Model of an ion on its second red and first blue sidebands: fourth level of a sector

A doublet (σz = ±1, σ₊ = σ₋† = |↑⟩⟨↓|) couples to an untruncated oscillator a. In units of a's quantum,
H = a†a + 0.25σz + 0.3(a²σ₊ + a†²σ₋) + 0.4(a†σ₊ + aσ₋).
Enclose the fourth-lowest eigenvalue E among the states that H connects to |1,↓⟩ (one quantum).

Bounds are rounded outwards (lower ones down, upper ones up). Gaps come from the printed numbers.

a²σ₊ annihilates |1,↓⟩, and a†σ₊ and a†²σ₋ alternately generate |1,↓⟩, |2,↑⟩, |4,↓⟩, |5,↑⟩, |7,↓⟩, …. In this chain d(n) = ⟨n|H|n⟩ and β(n) = ⟨n−1|H|n⟩², counting sites from 0.
|3j+1,↓⟩: d(2j) = (3j+1) − 0.25 = 3j + 0.75, β(2j) = 0.09(3j+1)(3j).
|3j+2,↑⟩: d(2j+1) = (3j+2) + 0.25 = 3j + 2.25, β(2j+1) = 0.16(3j+2).
Thus d = 0.75, 2.25, 3.75, 5.25, 6.75, 8.25, 9.75, 11.25, … and β = 0, 0.32, 1.08, 0.8, 3.78, 1.28, 8.1, 1.76, ….

For any weight q > 0, a link can lower the energy by at most qψ(n)² + (β/q)ψ(n−1)², by a completed square. So H ≥ diag R, with R(n) = d(n) − q(n) − β(n+1)/q(n+1) and q(0) = 0. For the tail, q(2j) = 0.4(3j+1) and q(2j+1) = 0.16(3j+2) give, for n ≥ 1,
R(2j) = 3j + 0.75 − 0.4(3j+1) − 1 = 1.8j − 0.65,
R(2j+1) = 3j + 2.25 − 0.16(3j+2) − 0.225(3j+3) = 1.845j + 1.255.
Beyond site 9, R(n) ≥ R(10) = 8.35 ≥ x = 4.625, so there the pivots of H − x, eliminated inwards by p(n) = d(n) − x − β(n+1)/p(n+1), are at least q(n). From q(10) = 6.4, rounding down:
p(9): 9.625 − 21.6/6.4 → 6.25
p(8): 8.125 − 2.24/6.25 → 7.766
p(7): 6.625 − 14.04/7.766 → 4.817
p(6): 5.125 − 1.76/4.817 → 4.759
p(5): 3.625 − 8.1/4.759 → 1.922
p(4): 2.125 − 1.28/1.922 → 1.459
p(3): 0.625 − 3.78/1.459 → −1.966
p(2): −0.875 + 0.8/1.966 → −0.469
p(1): −2.375 + 1.08/0.469 → −0.073
p(0): −3.875 + 0.32/0.073 → 0.508
With three negative pivots, Sylvester's law of inertia allows at most three levels below x, so E ≥ 4.625.

Cutting the chain after site 9 can only raise each level (Ritz). At x = 4.628, rounding up:
p(9): 9.622 → 9.622
p(8): 8.122 − 2.24/9.622 → 7.89
p(7): 6.622 − 14.04/7.89 → 4.843
p(6): 5.122 − 1.76/4.843 → 4.759
p(5): 3.622 − 8.1/4.759 → 1.92
p(4): 2.122 − 1.28/1.92 → 1.456
p(3): 0.622 − 3.78/1.456 → −1.974
p(2): −0.878 + 0.8/1.974 → −0.472
p(1): −2.378 + 1.08/0.472 → −0.089
p(0): −3.878 + 0.32/0.089 → −0.282
Four are negative, so E < 4.628.

Likewise, with more digits and enough sites to converge, for levels 1 to 5:
level | uncoupled | lower | upper
1 | 0.75 | 0.5175 | 0.5176
2 | 2.25 | 1.8568 | 1.8569
3 | 3.75 | 3.4053 | 3.4054
4 | 5.25 | 4.6266 | 4.6267
5 | 6.75 | 5.8227 | 5.8228
Levels 4 and 5 stay at least 1.19 apart.

Levels 3 to 5 have the mean spacing D ≈ 1.21. Each row is a separate certificate, whose pivots keep more digits than the worked ones.
last site kept | lower (pivots) | upper (chain cut there) | gap/D | time
3 | 2.95 (tail) | 5.74 | 2.3 | 3 ms
4 | 4.55 | 4.77 | 0.18 | 3 ms
6 | 4.607 | 4.635 | 0.023 | 3 ms
8 | 4.62635 | 4.62679 | 3.6e-4 | 4 ms
10 | 4.6266745 | 4.6266776 | 2.6e-6 | 4 ms
12 | 4.626676811 | 4.626676824 | 1.1e-8 | 4 ms
(tail): set by the least R further out.

The uncertified eigenvector's largest weights are 51% on |4,↓⟩, 19% on |7,↓⟩ and 11% on |5,↑⟩, with ⟨a†a⟩ ≈ 4.87 and ⟨σz⟩ ≈ −0.447.